Ground state of a quantum tree with six Dirichlet ends

The wires are AB, AD, BC, BE, DF, DG, GH, GJ, HI, AO, CO, CO, HO, IO, IO of length 1. On each, the Hamiltonian is −d²/dx². At an end marked O, ψ = 0. At the vertices A to J, ψ is continuous and its outgoing slopes add up to zero. Bound the lowest level λ₁.

Bounds are rounded outwards (lower ones down, upper ones up), and the tabulated energies are rounded up. Gaps come from the printed bounds.

The total length is 15, and cutting BE, DF or GJ would isolate a part from O, so rearrangement onto an interval with one free end gives λ₁ ≥ π²/900 ≥ 0.0109.

The torsion function w solves −w″ = 1. Its vertex values, named after the vertices, obey Σ(own − neighbour's)/ℓ = Σℓ/2, summed over a vertex's wires, of lengths ℓ:

6A − 2B − 2D = 3
−2A + 6B − 2C − 2E = 3
−2B + 6C = 3
−2A + 6D − 2F − 2G = 3
−2B + 2E = 1
−2D + 2F = 1
−2D + 6G − 2H − 2J = 3
−2G + 6H − 2I = 3
−2H + 6I = 3
−2G + 2J = 1

So (A, B, C, D, E, F, G, H, I, J) = (1020, 1065, 506, 1542, 1216, 1693, 1460, 774, 409, 1611)/302.

wire | ℓ | w, with x from the first end | maximum | ∫w | ∫w²
AB | 1 | 510/151 + 98x/151 − x²/2 | 3.588 at x = 98/151 | 3.535 | 12.50
AD | 1 | 510/151 + 673x/302 − x²/2 | 5.106 at D | 4.325 | 18.96
BC | 1 | 1065/302 − 204x/151 − x²/2 | 3.526 at B | 2.684 | 7.49
BE | 1 | 1065/302 + x − x²/2 | 4.026 at E | 3.860 | 14.92
DF | 1 | 771/151 + x − x²/2 | 5.606 at F | 5.439 | 29.61
DG | 1 | 771/151 + 69x/302 − x²/2 | 5.132 at x = 69/302 | 5.054 | 25.55
GH | 1 | 730/151 − 535x/302 − x²/2 | 4.834 at G | 3.782 | 14.73
GJ | 1 | 730/151 + x − x²/2 | 5.334 at J | 5.168 | 26.73
HI | 1 | 387/151 − 107x/151 − x²/2 | 2.563 at H | 2.042 | 4.29
AO | 1 | 510/151 − 869x/302 − x²/2 | 3.377 at A | 1.772 | 4.09
CO | 1 | 253/151 − 355x/302 − x²/2 | 1.675 at C | 0.921 | 1.08
CO | 1 | 253/151 − 355x/302 − x²/2 | 1.675 at C | 0.921 | 1.08
HO | 1 | 387/151 − 623x/302 − x²/2 | 2.563 at H | 1.365 | 2.41
IO | 1 | 409/302 − 129x/151 − x²/2 | 1.354 at I | 0.760 | 0.73
IO | 1 | 409/302 − 129x/151 − x²/2 | 1.354 at I | 0.760 | 0.73

For a positive function, the least value of −w″/w is a lower bound (Barta), so λ₁ ≥ 1/max w ≥ 0.1783. As a trial state, w gives λ₁ ≤ ∫w/∫w² ≈ 42.39/164.9, at most 0.2571.

Grounding one more vertex (ψ = 0 there) gives a lowest level of at most λ₂. The new torsion function peaks at 23/6 for A, 4.646 for B, 5.266 for C, 11/4 for D, 5.033 for E, 3.581 for F, 62/19 for G, 115/26 for H, 5.331 for I and 3.916 for J. With D grounded it has A = 5/4, B = 9/4, C = 5/4, E = 11/4, F = 1/2, G = 22/13, H = 18/13, I = 25/26, J = 57/26 and peaks at E, so Barta gives λ₂ ≥ 0.363.

With more digits, the energy of w is 42.389/164.92 ≈ 0.25703, and its variance is 15/164.92 − 0.25703² ≈ 0.02489. Temple's bound is 0.25703 − 0.02489/(0.363 − 0.25703), so λ₁ ≥ 0.0221, no better than Barta's 0.1783. Each further step solves −v″ = w and replaces w by v. The table gives its energy and variance, and Temple's bound both with λ₂ ≥ 0.363 and with λ₂ ≥ 0.555, which an exact count of levels proves.

step | upper | variance | lower, with 0.363 | with 0.555 | smaller gap/upper | time so far
1 | 0.25704 | 0.02489 | 0.0221 | 0.1735 | 33% | <1 ms
2 | 0.2441 | 0.00054 | 0.2395 | 0.2423 | 0.74% | 2 ms
3 | 0.243256 | 5.2×10⁻⁵ | 0.24282 | 0.24308 | 0.072% | 4 ms
4 | 0.2431386 | 8.35×10⁻⁶ | 0.243068 | 0.243111 | 0.011% | 6 ms